Weighted clusters for the mixed-field Ising antiferromagnet on a modulated body-centred cubic lattice, J = (0.8, 0.2, 0.3, 1), g = 3, h = 1.2

Spins 1/2 with Pauli matrices X, Y, Z sit on an infinite body-centred cubic lattice with a periodic pattern of couplings. Its 3D cell has four sites (A1 to A3, B), and A2(0,1,−1) is A2 shifted by (0,1,−1) cells. Each cell's 16 bonds form four symmetry classes:
class 1, J₁ = 0.8: A1–A2, A1–A2(0,1,−1), A1–A3(0,1,0), A1–A3(−1,1,−1), A2–A3, A2–A3(−1,1,0) (making a connected net)
class 2, J₂ = 0.2: A1–B, A1–B(−1,1,0), A2–B(−1,0,0), A2–B(0,0,1), A3–B, A3–B(0,−1,1) (making separate nets)
class 3, J₃ = 0.3: A1–A1(1,0,0), A2–A2(1,0,0), A3–A3(1,0,0) (making chains)
class 4, J₄ = 1: B–B(1,0,0) (making chains)
H = Σ J ZᵢZⱼ − h Σ Xᵢ − g Σ Zᵢ counts each bond once, with g = 3 and h = 1.2. Bound the ground-state energy per site, e.

Bounds are rounded outwards (lower ones down, upper ones up). Gaps and percentages come from the printed numbers.

Let z₁, z₂, z₃, z₄ be the means of ⟨ZZ⟩ over each class, x(A), x(B) those of ⟨X⟩ over each letter's sites and m(A), m(B) those of ⟨Z⟩ over each letter's sites. Then e = 1.2 z₁ + 0.3 z₂ + 0.225 z₃ + 0.25 z₄ − 0.9 x(A) − 0.3 x(B) − 2.25 m(A) − 0.75 m(B). A site's X term anticommutes with its half of its bonds plus its Z term, of norm 5.1 at an A site and 4.6 at a B site. Their squares add, so e ≥ −(3/4)√(1.2² + 5.1²) − (1/4)√(1.2² + 4.6²) ≥ −5.1180.

Any state bounds e from above. These repeat a unit along the given cell vectors, perhaps with commuting or disjoint gates on top, so that interval arithmetic can evaluate them on the infinite lattice.
optimized unit | repeated by | e ≤
eight unentangled spins | (1,0,1) (1,−1,0) (0,1,−1) | −2.3571
eight spins with 32 commuting gates exp(−iθSᶻSᶻ), one a bond, in local axes | (1,0,1) (1,−1,0) (0,1,−1) | −2.3617
one 16-site cluster | (2,−1,1) (1,1,0) (1,0,−1) | −2.3601
one 16-site cluster joined by three 4-site and two 2-site gates | (2,0,0) (1,0,1) (1,−2,1) | −2.3616

For Anderson's cluster bound, spread one cell's total couplings, 4.8 for z₁, 1.2 for z₂, 0.9 for z₃, 1 for z₄, −3.6 for x(A), −1.2 for x(B), −9 for m(A) and −3 for m(B), over the matching terms in a cluster, to make an operator W. Averaged over its symmetry copies, ⟨W⟩ = 4e in the ground state, so e ≥ λ/4 for its lowest eigenvalue λ. The weights can be tuned, and other terms added with weights that cancel over equivalent places, since neither changes that average. These are four of 34 clusters tried with tuned weights, each the best trade-off of bound and simplicity in its size range, except II, picked as a weaker contrast:
I, a square with three of its 22 neighbours: A1, A2, A3, B, A2(1,0,0), B(−1,0,0), A2(−1,0,0)
II, a square with three of its 22 neighbours: A1, B, B(1,0,0), A1(1,0,0), B(−1,1,0), A2(1,0,0), A3(0,1,−1)
III, a square with four of its 20 neighbours: A1, A2, B(−1,0,0), B, A1(−1,0,0), A2(1,0,0), A3(0,1,0), A3(−1,1,0)
IV, A1 with its eight neighbours and two further sites: A1, A1(1,0,0), A1(−1,0,0), B, B(−1,1,0), B(−1,0,0), B(0,1,0), A2, A3(0,1,0), A2(0,1,−1), A3(−1,1,−1)

The table has certified lower bounds on e, with the number of free weights in brackets. The gap is from a row's best bound to the best trial state's energy, relative to that energy's magnitude, 2.3617.
cluster | sites | bonds by class | equal weights | tuned weights | added pair terms | added three-site terms | gap | seconds
I | 7 | 2+4+2+1 | −3.5282 | −2.3949 (11) | −2.3927 (39) | −2.3912 (93) | 1.2% | 4
II | 7 | 2+5+1+1 | −3.3929 | −2.4029 (11) | −2.3991 (39) | −2.3981 (103) | 1.5% | 2
III | 8 | 5+4+3+1 | −2.4361 | −2.3841 (8) | −2.3829 (31) | −2.3827 (113) | 0.89% | 6
IV | 11 | 4+8+2+2 | −3.7792 | −2.3734 (8) | −2.3723 (36) | not run | 0.45% | 5
On IV, tuned weights close 99% of the gap from −3.7792 and added pair terms 0.078%.

Number the sites of IV from 1 to 11. Each row's terms share its weight evenly.
for | terms | equal weight | mean in a ground state of that W | tuned weight
z₁ | 1–8, 1–9, 1–10, 1–11 | 4.8 | −0.974 | 4.8
z₂ | 1–4, 1–5 | 0.3 | −0.941 | 0.83
z₂ | 2–7, 3–6 | 0.3 | −0.450 | 0.05
z₂ | 6–8, 6–11, 7–9, 7–10 | 0.6 | −0.456 | 0.32
z₃ | 1–2, 1–3 | 0.9 | −0.955 | 0.9
z₄ | 4–6, 5–7 | 1 | −0.478 | 1
x(A) | 1 | −18/35 | 0.113 | −1.94
x(A) | 2, 3 | −36/35 | 0.276 | −0.27
x(A) | 8, 9, 10, 11 | −72/35 | 0.199 | −1.39
x(B) | 4, 5 | −0.6 | 0.296 | −0.76
x(B) | 6, 7 | −0.6 | 0.877 | −0.44
m(A) | 1 | −9/7 | −0.994 | −4.7
m(A) | 2, 3 | −18/7 | 0.961 | −0.64
m(A) | 8, 9, 10, 11 | −36/7 | 0.980 | −3.66
m(B) | 4, 5 | −1.5 | 0.947 | −1.72
m(B) | 6, 7 | −1.5 | −0.464 | −1.28
Equal weights let m(A) be −0.994 on site 1 but 0.980 on the equivalent site 8. Tuning gives these two terms the weights −4.7 and −0.92, and both means become 0.177 in a mixture of the tuned W's lowest states. With these rounded weights, interval Cholesky factorization proves W ≥ −9.4939, so e ≥ −2.3735. The table's −2.3734 comes from a separate certificate, with the weights tuned to seven decimals.

The best lower bound is the table's entry for IV with added pair terms, whose certificate isn't printed. So −2.3723 ≤ e ≤ −2.3617, which is 0.0046 to 0.0152 below the unentangled state's −2.3571. Diagonalizing 16 sites with periods (2,−1,1) (1,1,0) (1,0,−1) gives an uncertified −2.3626.
uncertified mean | optimum of cluster IV | best trial state | difference × coefficient in e
z₁ | −0.6052 | −0.6500 | −0.0538
z₂ | −0.2829 | −0.3379 | −0.0165
z₃ | −0.5987 | −0.6474 | −0.0110
z₄ | −0.0550 | −0.0659 | −0.0027
x(A) | 0.5195 | 0.4840 | 0.0320
x(B) | 0.6882 | 0.6586 | 0.0089
m(A) | 0.1757 | 0.1555 | 0.0455
m(B) | 0.4579 | 0.4469 | 0.0083
The last column adds up to 0.0107, which differs from cluster IV's gap of 0.0106 owing to rounding.

Retuning cluster IV, without added terms, at other values of g gives these bounds, beside some of its uncertified means:
g | e ≥ | m(A) | m(B)
0 | −2.1626 | 0.00 | −0.0003
1 | −2.1753 | 0.02 | 0.05
2 | −2.2253 | 0.06 | 0.15
4 | −2.7866 | 0.52 | 0.76
5 | −3.4872 | 0.76 | 0.88
7 | −5.2481 | 0.93 | 0.96
Used as a trial state at another g, the original ground state has energy e + (−0.75 m(A) − 0.25 m(B))(g − 3), which can't be below that row's bound. Since e ≤ −2.3617, g = 4 gives 0.75 m(A) + 0.25 m(B) ≤ (−2.7866 + 2.3617)/(−1) ≤ 0.425 and g = 2 gives 0.75 m(A) + 0.25 m(B) ≥ (−2.2253 + 2.3617)/1 ≥ 0.136.